Casimir inequalities for a spin-(½, ½, 1, ½) Heisenberg strip with four sites, one pentagon and one pendant spin per cell

Each cell n ∈ ℤ has spins aₙ, bₙ, cₙ and dₙ of lengths ½, ½, 1 and ½ (ħ = 1), and

H = Σₙ [aₙ·bₙ + aₙ·cₙ + cₙ·bₙ₊₁ + bₙ·aₙ₊₁ + cₙ·dₙ].

Bound the ground-state energy per cell, e, in exact rationals by adding angular momenta.

Bounds and percentage ranges are rounded outwards (lower ends down, upper ends up), but a fraction's decimal after ≈ is rounded to the nearest. The gap and percentages come from the printed bounds.

Averaged over n, let x = ⟨aₙ·bₙ⟩, y = ⟨aₙ·cₙ + cₙ·bₙ₊₁⟩/2, z = ⟨bₙ·aₙ₊₁⟩ and u = ⟨cₙ·dₙ⟩, so that e = x + 2y + z + u. A block here is two groups of spins, with one coupling inside each and one between them. The pairs in a group of total length A add up to [A(A + 1) − Σs(s + 1)]/2, and groups of lengths A ≥ B have a scalar product in [−B(A + 1), AB]. A block's lowest level, averaged over its images under the lattice's symmetries, is a linear inequality on the means, and a linear program combines these.

Single bonds give x ≥ −3/4, y ≥ −1, z ≥ −3/4 and u ≥ −1, so e ≥ −3/4 − 2 − 3/4 − 1 = −9/2 = −4.5.

Blocks of three spins:
- a₁·(b₁ + c₁) ≥ −½×(3/2 + 1), so x + y ≥ −5/4 (the last optimum had −7/4).
- a₂·(b₁ + c₂) ≥ −½×(3/2 + 1), so y + z ≥ −5/4 (was −7/4).
Then e = (x + y) + (y + z) + u ≥ −5/4 − 5/4 − 1 = −7/2 = −3.5. An optimal point is x = −1/4, y = −1, z = −1/4, u = −1.

Blocks of four spins:
- a₂·(b₁ + b₂ + c₂) ≥ −½×(2 + 1), so x + y + z ≥ −3/2.
- c₁·(a₁ + d₁ + b₂) ≥ −1×(3/2 + 1), so 2y + u ≥ −5/2 (was −3).
Then e = (x + y + z) + (1/2)(2y + u) + (1/2)u ≥ −3/2 − 5/4 − 1/2 = −13/4 = −3.25. An optimal point is x = −1/4, y = −3/4, z = −1/2, u = −1. Such blocks of five or six gain nothing in x, y, z and u alone.

Bring in the uncoupled p = ⟨bₙ·cₙ + cₙ·aₙ₊₁⟩/2, q = ⟨aₙ·aₙ₊₁ + bₙ·bₙ₊₁⟩/2 and r = ⟨bₙ·cₙ₊₁ + cₙ·aₙ₊₂⟩/2, which must cancel in the end:
- With b₁ + b₂ + c₂ of length 0, 1 or 2, 4 a₂·(b₁ + b₂ + c₂) + b₁·b₂ + b₁·c₂ + b₂·c₂ is at least 0 − 7/4 = −7/4, −4 − 3/4 = −19/4 or −6 + 5/4 = −19/4, so 4x + 4y + 4z + p + q + r ≥ −19/4.
- With a₁ + c₁ of length ½ or 3/2, −3 a₂·(a₁ + c₁) + a₁·c₁ is at least −3/4 − 1 = −7/4 or −9/4 + 1/2 = −7/4, so y − 3p − 3q ≥ −7/4.
- b₁·c₂ ≤ ½×1, so r ≤ 1/2.
Then e = (1/4)(4x + 4y + 4z + p + q + r) + (11/24)(2y + u) + (1/12)(y − 3p − 3q) + (13/24)u − (1/4)r ≥ −19/16 − 55/48 − 7/48 − 13/24 − 1/8 = −151/48 ≈ −3.1458. An optimal point is x = −13/48, y = −3/4, z = −3/8, u = −1, p = 3/16, q = 7/48, r = 1/2.

All two-group blocks of up to six among seven consecutive spins (ordered a₁, b₁, c₁, d₁, a₂, …), with 16 unknowns, give e ≥ −661/213 ≈ −3.1033 from 11 inequalities, a separate certificate that is not printed. The uncoupled p, q and r were picked with hindsight, by trying subsets of the means in this program's certificate.

From above, take products of blocks in which two groups at full length are coupled to their least total spin. The projection theorem gives the moments, and a bond between blocks has their product. Periods of 1 and 2 cells were searched.
- Single spins, repeated every two cells: point a₁, d₁, b₂, c₂ up and b₁, c₁, a₂, d₂ down. Then x = −1/4, y = −1/2, z = 1/4 and u = −1/2, so e ≤ −3/2 = −1.5.
- Pairs, repeated every two cells: couple c₁ with d₁ to total spin ½, pointing down, so that ⟨c₁·d₁⟩ = −1, ⟨cᶻ₁⟩ = −2/3 and ⟨dᶻ₁⟩ = 1/6; likewise c₂ with d₂, pointing up; couple a₂ with b₂ to a singlet, so that ⟨a₂·b₂⟩ = −3/4; point a₁ up and b₁ down. Then x = (−1/4 − 3/4)/2 = −1/2, y = (−2×1/3 + 2×0)/4 = −1/6, z = 0 and u = −1, so e ≤ −11/6 ≈ −1.8333.
- Up to five spins, repeated every two cells: couple a₁ + d₁ + b₂ (spin 3/2) with c₁ to total spin ½, pointing up, so that, for example, ⟨a₁·c₁⟩ = −5/6, ⟨aᶻ₁⟩ = 5/18 and ⟨cᶻ₁⟩ = −1/3; likewise a₂ + d₂ + b₃ with c₂, pointing down. Then x = −25/324, y = −5/6, z = 25/324 and u = −5/6, so e ≤ −5/2 = −2.5.

Numerically, locally translation-invariant density matrices on 9 spins certify e ≥ −2.949 (0.5 s for the best cluster tried), and a matrix-product state of bond dimension 32 certifies e ≤ −2.800 (1 s). The gap between the rational bounds −661/213 (from all two-group blocks) and −5/2 is 0.603, about 22% of |e| ≈ 2.800. By the numerical bounds, the rational lower bound's own error is 25 to 51% of that gap.

The matrix-product state has x = −0.143, y = −0.724, z = −0.292, u = −0.917, p = 0.087, q = −0.002 and r = 0.255 (uncertified). Its excess over −151/48, which includes its own error, is the sum of each inequality's slack times its multiplier:

inequality | slack | multiplier | product
4x + 4y + 4z + p + q + r ≥ −19/4 | 0.454 | 1/4 | 0.114
2y + u ≥ −5/2 | 0.135 | 11/24 | 0.062
y − 3p − 3q ≥ −7/4 | 0.771 | 1/12 | 0.064
u ≥ −1 | 0.083 | 13/24 | 0.045
r ≤ 1/2 | 0.245 | 1/4 | 0.061

These products, from the rounded means, add up to 0.346.

With coupling J on the u bonds, e = x + 2y + z + Ju. Leaving out the uncoupled pairs, the inequalities above give:

J | optimal x, y, z, u | e ≥
0 to 1/2 | −1/4, −1, −1/4, −1/2 | −5/2 − (1/2)J
1/2 to 4 | −1/4, −3/4, −1/2, −1 | −9/4 − J